Where are the electrons of Ta²³⁺?

Ta²³⁺ (tin-like tantalum) has 50 electrons and a fixed nucleus, with H = Σᵢ(−½∇ᵢ² − 73/rᵢ) + W (continuum, nonrelativistic, atomic units), where W sums 1/rᵢⱼ over 1225 pairs. Let n count the electrons within R of the nucleus. Bound ⟨n⟩ in an exact ground state, of energy E, for R = 0.028, 0.097, 0.28, 0.62 and 0.78 bohr.

Bounds are rounded outwards (lower ones down, upper ones up). The gap and percentages come from the printed numbers.

The Hartree–Fock determinant [Kr] 4d¹⁰ 4f⁴ ⁵I gives E ≤ −14580. So for any number t, a lower bound L on H + tn gives, in the ground state, t⟨n⟩ ≥ L − E ≥ L + 14580. Smearing the 50 electrons to Gaussians of width s lowers their repulsion, and their difference from a screening charge (charges q shaped like exp(−r²/a²)) has a positive Coulomb energy. Dropping that square gives Onsager's inequality W ≥ Σᵢu(rᵢ) − D, with u(r) = maxₛ[Σq erf(r/√(a² + s²))/r − 1/(√(2π)s)] and D = ΣΣqq′/√(π(a² + a′²)). That leaves independent electrons, whose lowest levels we add up. At t = 0, (q, a) = (1.7, 0.02), (6, 0.057), (16.3, 0.15), (25.9, 0.4) gives D ≤ 4443.30 (the unrounded sum of self-energies near 57.6, 252, 707, 669 and cross terms near 191, 207, 124, 688, 434, 1115). At a few radii, with one term for each Gaussian and the smeared electron's self-energy last, adding the terms as rounded:

r | best s | u(r) | screened charge 73 − ru
0.01 | 0.014 | 74 + 114 + 122 + 73 − 28 = 355 | 69.5
0.02 | 0.016 | 62 + 110 + 121 + 73 − 25 = 341 | 66.2
0.05 | 0.025 | 33.1 + 89.3 + 116.7 + 72.5 − 16.0 = 295.6 | 58.2
0.1 | 0.040 | 17.0 + 57.5 + 103.9 + 71.2 − 10.0 = 239.6 | 49.0
0.2 | 0.067 | 8.5 + 30.0 + 74.6 + 66.6 − 6.0 = 173.7 | 38.3
0.5 | 0.16 | 3.40 + 12.00 + 32.56 + 46.58 − 2.49 = 92.05 | 27.0
1 | 0.38 | 1.70 + 6.00 + 16.29 + 25.63 − 1.05 = 48.57 | 24.4

Lower bounds on the filled levels of −½∇² − 73/r + u are 1s² −2324.99, 2s² −407.01, 2p⁶ −392.27, 3s² −114.25, 3p⁶ −107.26, 3d¹⁰ −93.98, 4s² −42.39, 4p⁶ −39.36, 4d¹⁰ −33.76, 4f⁴ −26.43, so E ≥ −10393.74 − 4443.30 ≥ −14838. That gap, 258 or 1.8% of the upper bound's size, gets divided by t, so t can't be small, while a large t distorts the atom.

The term tn is a barrier of radius R for t > 0, which bounds the count from below, and a well for t < 0, which bounds it from above. The screening is refitted each time. The table has the best t tried from a round series, and, if that gives information, a smaller and a larger one.

R | t | L | count
0.028 | 500 | −13869 | ≥ 1.4
0.028 | 1000 | −12992 | ≥ 1.5
0.028 | 2000 | −11553 | ≥ 1.5
0.028 | −500 | −15905 | ≤ 2.7
0.028 | −1000 | −17092 | ≤ 2.6
0.028 | −2000 | −19968 | ≤ 2.7
0.097 | 100 | −13874 | ≥ 7.0
0.097 | 200 | −12998 | ≥ 7.9
0.097 | 500 | −11071 | ≥ 7.0
0.097 | −100 | −15897 | ≤ 13.2
0.097 | −200 | −17072 | ≤ 12.5
0.097 | −500 | −21417 | ≤ 13.7
0.28 | 30 | −14017 | ≥ 18.7
0.28 | 70 | −13001 | ≥ 22.5
0.28 | 150 | −11566 | ≥ 20.0
0.28 | −20 | −15411 | ≤ 41.6
0.28 | −50 | −16320 | ≤ 34.8
0.28 | −100 | −18141 | ≤ 35.7
0.62 | 15 | −14173 | ≥ 27.1
0.62 | 30 | −13598 | ≥ 32.7
0.62 | 70 | −12373 | ≥ 31.5
0.62 | −700 | −49683 | ≤ 50.2 (no information)
0.78 | 15 | −14122 | ≥ 30.5
0.78 | 30 | −13491 | ≥ 36.3
0.78 | 70 | −12250 | ≥ 33.2
0.78 | −700 | −49803 | ≤ 50.4 (no information)

For the barrier of height 1000 and radius 0.028, (q, a) = (1.5, 0.022), (6.1, 0.063), (15.7, 0.15), (26.5, 0.4) gives D ≤ 4287.97 and, per electron, the lower bounds 1s² −1632.74, 2p⁶ −364.48, 2s² −356.32, 3s² −104.46, 3p⁶ −101.27, 3d¹⁰ −96.27, 4s² −39.87, 4p⁶ −37.84, 4d¹⁰ −34.44, 4f⁴ −27.04, so H + tn ≥ −8703.58 − 4287.97 ≥ −12992. Hence ⟨n⟩ ≥ (−12992 + 14580)/1000 ≥ 1.5.

For the well of depth 1000 and radius 0.028, (q, a) = (2, 0.019), (5.4, 0.05), (16, 0.14), (26.4, 0.39) gives D ≤ 4610.26 and, per electron, the lower bounds 1s² −3111.32, 2p⁶ −451.84, 2s² −440.98, 3s² −120.87, 3p⁶ −120.01, 3d¹⁰ −92.06, 4s² −44.18, 4p⁶ −42.74, 4d¹⁰ −33.34, 4f⁴ −26.13, so H + tn ≥ −12480.76 − 4610.26 ≥ −17092. Hence ⟨n⟩ ≤ (−17092 + 14580)/(−1000) ≤ 2.6.

Taking the best rows, and that the count lies between 0 and 50:

R | subshells with ⟨r⟩ < R | determinant's count | certified count | enclosed charge 73 − ⟨n⟩
0.028 | 1s | 2.0 | 1.5 to 2.6 | 70.4 to 71.5
0.097 | 1s 2s 2p | 10.0 | 7.9 to 12.5 | 60.5 to 65.1
0.28 | 1s 2s 2p 3s 3p 3d | 27.8 | 22.5 to 34.8 | 38.2 to 50.5
0.62 | 1s 2s 2p 3s 3p 3d 4s 4p 4d 4f | 45.9 | 32.7 to 50.0 | 23.0 to 40.3
0.78 | 1s 2s 2p 3s 3p 3d 4s 4p 4d 4f | 49.0 | 36.3 to 50.0 | 23.0 to 36.7

The intervals span 55%, 46%, 44%, 38% and 28% of the determinant's counts. On average at most 13.7 electrons lie beyond 0.78 bohr.